Ising sawtooth chain, with J₁, J₂, J₃, J₄, J₅ and h

Each cell of an infinite sawtooth chain has spins a and b, each ±1. A prime marks a spin of the previous cell, and a double prime one of the cell before that. The energy is the sum over cells of w = J₁aa′ + J₂(ab + ab′) + J₃bb′ + J₄aa″ + J₅bb″ − h(a + b). Bound the least energy per cell, E₀, over all sequences, for (J₁, J₂, J₃, J₄, J₅, h) = (−3, 4, 2, 3, 2, 8), (−3, 5, 1, −4, 2, 11) and (2, 2, 1, 2, −2, 5).

Write a cell (a, b) as U = ++, X = +−, Y = −+ or D = −−. A sequence is a walk v → v′ on 16 states, the last two cells, and w(x) is the cost of appending x. For any function u, u(v′) − u(v) telescopes, so E₀ ≥ min [w + u(v′) − u(v)] over all steps. Any cycle's mean cost is an upper bound, and the best u reaches the minimum mean cycle.

For (−3, 4, 2, 3, 2, 8), no step is cheaper than appending U to DX, so E₀ ≥ −3 − 2 − 3 − 2 − 16 = −26. Howard's policy iteration chooses one step p from each state, at first the cheapest. It keeps the best cycle, reroutes the states that miss it, and solves u(v) = w − (cycle mean) + u(v′) along p. The next round takes the steps of least w + u(v′). The table gives each round's p, after rerouting, and its u.

v | w(U) | w(X) | w(Y) | w(D) | p₁ | u₁ | p₂ | u₂ | p₃ | u₃
UU | −4 | −4 | −4 | 12 | U | 0 | X | 0 | X | 24/5
UX | −16 | −8 | 0 | 24 | U | −16 | X | −6 | X | −12/5
UY | 2 | 2 | −10 | 6 | Y | −12 | X | 0 | Y | 0
UD | −10 | −2 | −6 | 18 | U | −16 | X | −6 | X | −12/5
XU | −8 | 0 | −8 | 16 | U | −4 | Y | 2 | Y | 16/5
XX | −20 | −4 | −4 | 28 | U | −20 | U | −8 | U | −28/5
XY | −2 | 6 | −14 | 10 | Y | −16 | Y | −10 | Y | −4
XD | −14 | 2 | −10 | 22 | U | −20 | U | −6 | U | −4/5
YU | −10 | −10 | 2 | 18 | U | −6 | X | −6 | X | −6/5
YX | −22 | −14 | 6 | 30 | U | −22 | X | −12 | X | −42/5
YY | −4 | −4 | −4 | 12 | U | −6 | X | −6 | X | −6/5
YD | −16 | −8 | 0 | 24 | U | −22 | X | −12 | X | −42/5
DU | −14 | −6 | −2 | 22 | U | −10 | X | −2 | U | 2
DX | −26 | −10 | 2 | 34 | U | −26 | U | −14 | U | −58/5
DY | −8 | 0 | −8 | 16 | U | −10 | X | −2 | U | 2
DD | −20 | −4 | −4 | 28 | U | −26 | U | −12 | U | −34/5

Gaps are relative to the full range of the energy per cell, from the minimum to the maximum mean cycle, 196/5.
Round 1: repeating (U) gives E₀ ≤ −4. A worst step, UU → UX, gives E₀ ≥ −4 − 16 = −20, a gap of 41%.
Round 2: repeating (XXUY) gives E₀ ≤ −10. The worst step, UY → YY, gives E₀ ≥ −10 − 6 = −16, a gap of 15%.
Round 3: repeating (YXXUY) gives E₀ ≤ −56/5. Take u = u₃. Then no excess Δ = w + u(v′) − u(v) + 56/5 is negative:

v | u | Δ(U) | Δ(X) | Δ(Y) | Δ(D)
UU | 24/5 | 36/5 | 0 | 12/5 | 16
UX | −12/5 | 4/5 | 0 | 48/5 | 184/5
UY | 0 | 12 | 24/5 | 0 | 44/5
UD | −12/5 | 28/5 | 0 | 48/5 | 124/5
XU | 16/5 | 24/5 | 28/5 | 0 | 108/5
XX | −28/5 | 0 | 36/5 | 44/5 | 44
XY | −4 | 12 | 64/5 | 0 | 84/5
XD | −4/5 | 0 | 12/5 | 4 | 136/5
YU | −6/5 | 36/5 | 0 | 72/5 | 28
YX | −42/5 | 4/5 | 0 | 108/5 | 244/5
YY | −6/5 | 36/5 | 0 | 36/5 | 16
YD | −42/5 | 28/5 | 0 | 108/5 | 184/5
DU | 2 | 0 | 4/5 | 36/5 | 144/5
DX | −58/5 | 0 | 36/5 | 104/5 | 56
DY | 2 | 0 | 4/5 | 0 | 84/5
DD | −34/5 | 0 | 12/5 | 16 | 196/5

Δ vanishes along XX → XU → UY → YY → YX → XX, which repeats (UYYXX), so E₀ = (J₁ − 6J₂ + J₃ − 3J₄ − 3J₅ − 2h)/5 = −56/5. No other cycle ties. A cheapest fault, …(UYYXX) UYYXUYYXX (UYYXX)…, pays 4/5 on YX → XU. Now vary J₂ alone. As E₀ is concave, certificates at the crossings and limits (not shown) prove the whole table.

a ground state | E₀ | range
(U) | 2J₂ − 12 | J₂ ≤ 0
(UUX) | (2J₂ − 36)/3 | 0 ≤ J₂ ≤ 3
(UYYXX) | (−32 − 6J₂)/5 | 3 ≤ J₂ ≤ 13
(X) | 4 − 2J₂ | J₂ ≥ 13

For (−3, 5, 1, −4, 2, 11), no step is cheaper than appending U to XX, so E₀ ≥ −3 − 1 − 4 − 2 − 22 = −32.

v | w(U) | w(X) | w(Y) | w(D) | p₁ | u₁ | p₂ | u₂ | p₃ | u₃
UU | −16 | −10 | 0 | 26 | U | 0 | X | 26/3 | X | 0
UX | −28 | −18 | 8 | 38 | U | −16 | X | 0 | X | −10
UY | −10 | −4 | −6 | 20 | U | 14 | X | 68/3 | X | 14
UD | −22 | −12 | 2 | 32 | U | −2 | X | 14 | X | 4
XU | −20 | −6 | −4 | 30 | U | −4 | X | 38/3 | U | 0
XX | −32 | −14 | 4 | 42 | U | −20 | U | −2/3 | U | −12
XY | −14 | 0 | −10 | 24 | U | 10 | X | 80/3 | U | 14
XD | −26 | −8 | −2 | 36 | U | −6 | U | 40/3 | U | 2
YU | −8 | −2 | −8 | 18 | U | 8 | X | 50/3 | X | 8
YX | −20 | −10 | 0 | 30 | U | −8 | X | 8 | X | −2
YY | −2 | 4 | −14 | 12 | X | 12 | X | 92/3 | X | 22
YD | −14 | −4 | −6 | 24 | U | 6 | X | 22 | X | 12
DU | −12 | 2 | −12 | 22 | U | 4 | X | 62/3 | U | 8
DX | −24 | −6 | −4 | 34 | U | −12 | U | 22/3 | U | −4
DY | −6 | 8 | −18 | 16 | Y | 10 | Y | 94/3 | U | 22
DD | −18 | 0 | −10 | 28 | U | 2 | U | 64/3 | U | 10

Gaps are relative to the full range, 48.
Round 1: repeating (U) gives E₀ ≤ −16. A worst step, UU → UX, gives E₀ ≥ −10 − 16 = −26, a gap of 21%.
Round 2: repeating (XUX) gives E₀ ≤ −56/3. A worst step, XU → UU, gives E₀ ≥ −20 + 26/3 − 38/3 = −24, a gap of 11%.
Round 3: repeating (XXUU) gives E₀ ≤ −20. Take u = u₃. Then no excess Δ = w + u(v′) − u(v) + 20 is negative:

v | u | Δ(U) | Δ(X) | Δ(Y) | Δ(D)
UU | 0 | 4 | 0 | 34 | 50
UX | −10 | 2 | 0 | 52 | 70
UY | 14 | 4 | 0 | 22 | 38
UD | 4 | 2 | 0 | 40 | 58
XU | 0 | 0 | 4 | 30 | 54
XX | −12 | 0 | 6 | 50 | 76
XY | 14 | 0 | 4 | 18 | 42
XD | 2 | 0 | 6 | 38 | 64
YU | 8 | 4 | 0 | 18 | 34
YX | −2 | 2 | 0 | 36 | 54
YY | 22 | 4 | 0 | 6 | 22
YD | 12 | 2 | 0 | 24 | 42
DU | 8 | 0 | 4 | 14 | 38
DX | −4 | 0 | 6 | 34 | 60
DY | 22 | 0 | 4 | 2 | 26
DD | 10 | 0 | 6 | 22 | 48

Δ vanishes along XX → XU → UU → UX → XX, which repeats (UUXX), so E₀ = J₁ + J₄ − J₅ − h = −20. No other cycle ties. A cheapest fault, …(UUXX) UUXUUXX (UUXX)…, pays 2 on UX → XU. Now vary J₂ alone.

a ground state | E₀ | range
(U) | 2J₂ − 26 | J₂ ≤ 5/2
(UUX) | (2J₂ − 68)/3 | 5/2 ≤ J₂ ≤ 4
(UUXX) | −20 | 4 ≤ J₂ ≤ 7
(UXX) | (−46 − 2J₂)/3 | 7 ≤ J₂ ≤ 17/2
(X) | −4 − 2J₂ | J₂ ≥ 17/2

For (2, 2, 1, 2, −2, 5), no step is cheaper than appending U to YD, so E₀ ≥ −2 − 1 − 2 − 2 − 10 = −17.

v | w(U) | w(X) | w(Y) | w(D) | p₁ | u₁ | p₂ | u₂
UU | −3 | 5 | −9 | 7 | Y | 0 | Y | 0
UX | −9 | 3 | −7 | 13 | U | 8/3 | U | 3
UY | −7 | 1 | −5 | 11 | U | 4/3 | Y | 1
UD | −13 | −1 | −3 | 17 | U | −2/3 | U | 0
XU | 1 | 1 | −5 | 3 | Y | 4 | Y | 4
XX | −5 | −1 | −3 | 9 | U | 20/3 | U | 7
XY | −3 | −3 | −1 | 7 | U | 16/3 | X | 4
XD | −9 | −5 | 1 | 13 | U | 10/3 | U | 4
YU | −7 | 1 | −5 | 11 | U | 2/3 | U | 1
YX | −13 | −1 | −3 | 17 | U | −4/3 | U | −1
YY | −11 | −3 | −1 | 15 | U | −8/3 | U | −2
YD | −17 | −5 | 1 | 21 | U | −14/3 | U | −4
DU | −3 | −3 | −1 | 7 | U | 14/3 | U | 5
DX | −9 | −5 | 1 | 13 | U | 8/3 | U | 3
DY | −7 | −7 | 3 | 11 | U | 4/3 | X | 0
DD | −13 | −9 | 5 | 17 | U | −2/3 | U | 0

Gaps are relative to the full range, 25.
Round 1: repeating (YUU) gives E₀ ≤ −23/3. A worst step, XY → YX, gives E₀ ≥ −3 − 4/3 − 16/3 = −29/3, a gap of 8.0%.
Round 2: repeating (YYUU) gives E₀ ≤ −8. Take u = u₂. Then no excess Δ = w + u(v′) − u(v) + 8 is negative:

v | u | Δ(U) | Δ(X) | Δ(Y) | Δ(D)
UU | 0 | 5 | 16 | 0 | 15
UX | 3 | 0 | 15 | 2 | 22
UY | 1 | 1 | 7 | 0 | 14
UD | 0 | 0 | 10 | 5 | 25
XU | 4 | 5 | 8 | 0 | 7
XX | 7 | 0 | 7 | 2 | 14
XY | 4 | 2 | 0 | 1 | 7
XD | 4 | 0 | 2 | 5 | 17
YU | 1 | 0 | 11 | 3 | 18
YX | −1 | 0 | 15 | 10 | 30
YY | −2 | 0 | 6 | 7 | 21
YD | −4 | 0 | 10 | 13 | 33
DU | 5 | 0 | 3 | 3 | 10
DX | 3 | 0 | 7 | 10 | 22
DY | 0 | 2 | 0 | 9 | 15
DD | 0 | 0 | 2 | 13 | 25

Δ vanishes along YY → YU → UU → UY → YY, which repeats (UUYY), so E₀ = J₃ − J₄ + J₅ − h = −8. No other cycle ties. A cheapest fault, …(UUYY) UUYUUYY (UUYY)…, pays 1 on UY → YU. Now vary J₂ alone.

a ground state | E₀ | range
(U) | 2J₂ − 7 | J₂ ≤ −3/2
(UUY) | (2J₂ − 27)/3 | −3/2 ≤ J₂ ≤ 3/2
(UUYY) | −8 | 3/2 ≤ J₂ ≤ 7/2
(UYYX) | (−9 − 2J₂)/2 | 7/2 ≤ J₂ ≤ 15/2
(X) | 3 − 2J₂ | J₂ ≥ 15/2